The Neumann gap of a polyomino of 21 squares

· A B · · · · ·
· · C · · · · ·
· D E · F · · ·
· · G H I · · ·
J K L M N O · ·
P · · Q · R S T
· · · · · · U ·

With ∂ψ/∂n = 0 on the boundary of these 21 unit squares, the continuum −∇² has λ₁ = 0. Bound λ₂. How good are the upper bounds from its area and moments?

Bounds are rounded outwards (lower ones down, upper ones up). Widths and ratios come from the printed bounds.

Let m be the mean of ψ on a square. Over adjacent pairs, Σ(m − m′)² ≤ ∫|∇ψ|², and the variance within the squares is at most ∫|∇ψ|²/π². Adding the variances between and within them gives 1/λ₂ ≤ 1/a + 1/π², where a is the gap of the squares' graph Laplacian.

Dropping GL and IN leaves a tree. Join every pair of squares by its path. By Cauchy–Schwarz, 21/a is at most the largest total length of the paths through one link.

link | smaller side | sizes | each side's summed distances to it | total length
HM | ABCDEFGHI | 9, 12 | 21, 31 | 9×12 + 12×21 + 9×31 = 639
GH | ABCDEG | 6, 15 | 12, 46 | 6×15 + 15×12 + 6×46 = 546
MN | NORSTU | 6, 15 | 14, 41 | 6×15 + 15×14 + 6×41 = 546
NO | ORSTU | 5, 16 | 9, 56 | 5×16 + 16×9 + 5×56 = 504
EG | ABCDE | 5, 16 | 7, 61 | 5×16 + 16×7 + 5×61 = 497
OR | RSTU | 4, 17 | 5, 72 | 4×17 + 17×5 + 4×72 = 441
LM | JKLP | 4, 17 | 6, 51 | 4×17 + 17×6 + 4×51 = 374
RS | STU | 3, 18 | 2, 89 | 3×18 + 18×2 + 3×89 = 357
CE | ABC | 3, 18 | 3, 78 | 3×18 + 18×3 + 3×78 = 342
KL | JKP | 3, 18 | 3, 68 | 3×18 + 18×3 + 3×68 = 312
BC | AB | 2, 19 | 1, 96 | 2×19 + 19×1 + 2×96 = 249
JK | JP | 2, 19 | 1, 86 | 2×19 + 19×1 + 2×86 = 229
HI | FI | 2, 19 | 1, 61 | 2×19 + 19×1 + 2×61 = 179
AB | A | 1, 20 | 0, 115 | 20 + 115 = 135
ST | T | 1, 20 | 0, 108 | 20 + 108 = 128
SU | U | 1, 20 | 0, 108 | 20 + 108 = 128
JP | P | 1, 20 | 0, 105 | 20 + 105 = 125
DE | D | 1, 20 | 0, 83 | 20 + 83 = 103
FI | F | 1, 20 | 0, 80 | 20 + 80 = 100
MQ | Q | 1, 20 | 0, 60 | 20 + 60 = 80

So a ≥ 7/213 and λ₂ ≥ 0.0327. The full Laplacian has the diagonal (1, 2, 2, 1, 3, 1, 3, 3, 3, 2, 2, 3, 4, 3, 2, 1, 1, 2, 3, 1, 1). With 0.0717 taken off it, the pivots are 0.928, 0.851, 0.753, 0.928, 0.524, 0.928, 1.02, 1.95, 1.34, 1.93, 1.41, 0.551, −2.02, 5.14, 1.73, 0.309, 0.893, 1.29, 2.15, 0.464, 0.00041. Only M's is negative, so a > 0.0717 and λ₂ ≥ 0.0711. From above, try a bilinear ψ with these corner values:

  · −22 −22 −21   ·   ·   ·   ·   ·
  · −22 −20 −19   ·   ·   ·   ·   ·
  · −12 −14 −15   3   3   ·   ·   ·
  · −13 −10  −6   2   4   ·   ·   ·
 −7  −6  −5  −2   3   8  13   ·   ·
 −7  −7  −4   0   3  12  17  23  24
 −7  −7   ·   2   1  17  20  23  24
  ·   ·   ·   ·   ·   ·  23  23   ·

Summed from A to U, ∫|∇ψ|² = (16 + 30 + 154 + 40 + 292 + 10 + 196 + 300 + 120 + 4 + 28 + 88 + 106 + 334 + 246 + 0 + 22 + 196 + 144 + 6 + 36)/6 = 1184/3, ∫ψ² = (16648 + 15144 + 10480 + 5416 + 4696 + 328 + 1288 + 168 + 708 + 1642 + 1102 + 316 + 88 + 1684 + 5748 + 1764 + 88 + 9898 + 15570 + 19884 + 17838)/36 = 65249/18 and ∫ψ = 3/4. Without its mean, ψ gives λ₂ ≤ 0.109. On triangles of diameter h, Crouzeix–Raviart elements with Liu's correction, and conforming linear ones, give these lower and upper bounds:

h | edges | lower | upper | width/upper | time
1 | 146 | 0.082 | 0.111 | 26% | 10 ms
1/2 | 544 | 0.089 | 0.101 | 12% | 30 ms
1/4 | 2096 | 0.0923 | 0.0969 | 4.7% | 60 ms
1/8 | 8224 | 0.0936 | 0.0955 | 2.0% | 0.4 s (also bounding λ₃ to λ₆)

From the picture's lower left corner, the centroid is (7/2, 131/42), the variances of x and y are 109/28 and 4931/1764, and their covariance is −31/21. So 3x − 2y, less its mean, gives λ₂ ≤ 0.204, which is 2.1 times the table's 0.0955. The disc of equal area (Szegő–Weinberger) gives 1.8412²π/21 ≤ 0.508, or 5.3 times.